The low levels of Li₃H₃¹¹⁺ as a triangle with spokes

Nuclei 1–3 (charge 3) are at height z = 0, 0.48 from the z axis, at azimuths 0°, 120° and 240°; nuclei 4–6 (charge 1) are at height z = 0, 0.96 from the z axis, at azimuths 0°, 120° and 240°. They are held fixed. An electron in ℝ³, at distances r₁, …, r₆ from them, has H = −½Δ − 3/r₁ − 3/r₂ − 3/r₃ − 1/r₄ − 1/r₅ − 1/r₆ in atomic units. Which levels lie below −5.78, and in what order?

Bounds are rounded outwards (lower ones down, upper ones up). Gaps come from the printed bounds.

The point group D₃h makes the sites within {1–3} and {4–6} equivalent. Its 6 symmetry sectors are named here by a function that belongs to each, about the centroid, (s) being the invariant one and φ the azimuth; (x,y) and (xz) are 2-fold. The second level of (s) is called 2(s). One s orbital on each of the 6 sites spans 2×(s) and 2×(x,y), and the 18 p orbitals span 2×(s), 4×(x,y), 2×(z), 2×(xz) and 2×(sin 3φ).

The table gives the distances Rᵢⱼ and, from their unrounded values, the potential of the other charges Zⱼ and ⟨H⟩ (rounded up) in each nucleus's own 1s orbital.
site | to 1 | to 2 | to 3 | to 4 | to 5 | to 6 | Σ Zⱼ/Rᵢⱼ | 1s energy
1 | 0 | 0.831 | 0.831 | 0.48 | 1.27 | 1.27 | 10.9 | −14.9
4 | 0.48 | 1.27 | 1.27 | 0 | 1.66 | 1.66 | 12.2 | −8.17

By Birman–Schwinger, the levels below −(3.4)²/2 are as many as the eigenvalues above 3.4 of Σ ZᵢPᵢₙ/n, where Zᵢ is site i's charge and Pᵢₙ projects on its shell n of Sturmians (hydrogen orbitals with exponent 3.4) in the inner product of −½Δ + 5.78. Past shell N, replacing 1/n by 0 can only lower that count, and by 1/(N+1) only raise it. The larger count is finite once 12/(N+1) < 3.4, from N = 3 on. Interval arithmetic gives these numbers of levels in each sector, and of states in all:
N | (s) | (x,y) | (z) | (xz) | others | states | time
2 | ≥1 | ≥1 | ≥0 | ≥0 | ≥0 | ≥3 | 20 ms
3 | 1–6 | 1–5 | 1–2 | 0–1 | 0–1 | 4–21 | 50 ms
4 | 2–3 | 2–3 | 1 | 0–1 | 0 | 7–12 | 60 ms
6 | 3 | 3 | 1 | 1 | 0 | 12 | 0.1 s
So exactly 12 states, not counting spin, lie below −5.78.

Moving the exponent from 3.4 until a count changes encloses each level E.
level | N=4 (0.2 s) | N=8 (0.6 s) | N=13 (7.0 s) | functions | last gap/(−E)
1(s) | [−17.1, −15.9] | [−16.80, −16.66] | [−16.763, −16.730] | 504 | 0.2%
2(s) | [−8.67, −7.25] | [−8.380, −8.316] | [−8.3669, −8.3577] | 504 | 0.1%
3(s) | [−7.37, −5.70] | [−6.78, −6.65] | [−6.740, −6.714] | 504 | 0.4%
1(x,y) | [−13.9, −11.6] | [−13.32, −13.10] | [−13.261, −13.204] | 910 | 0.4%
2(x,y) | [−8.07, −6.25] | [−7.738, −7.662] | [−7.722, −7.709] | 910 | 0.2%
3(x,y) | [−7.31, −4.89] | [−6.59, −6.38] | [−6.527, −6.482] | 910 | 0.7%
1(z) | [−9.55, −8.94] | [−9.459, −9.439] | [−9.4550, −9.4525] | 406 | 0.03%
1(xz) | [−6.81, −5.61] | [−6.622, −6.588] | [−6.6162, −6.6128] | 728 | 0.05%
Of 22 pairs of levels in different sectors, these columns order 15, 21 and 22. N = 13 proves 1(s) < 1(x,y) < 1(z) < 2(s) < 2(x,y) < 3(s) < 1(xz) < 3(x,y).

The first excitation, to 1(x,y), costs between 3.46 and 3.56.

With all lengths times 2, N = 13 gives 1(s) in [−10.39, −10.26], 1(x,y) in [−9.81, −9.63], 1(z) in [−6.2861, −6.2808], 2(s) in [−6.504, −6.446], 2(x,y) in [−5.940, −5.919], 3(s) in [−5.33, −5.20], 1(xz) in [−5.137, −5.125] and 3(x,y) in [−5.325, −5.250]. So on the way 1(z) crosses 2(s) and 1(xz) crosses 3(x,y).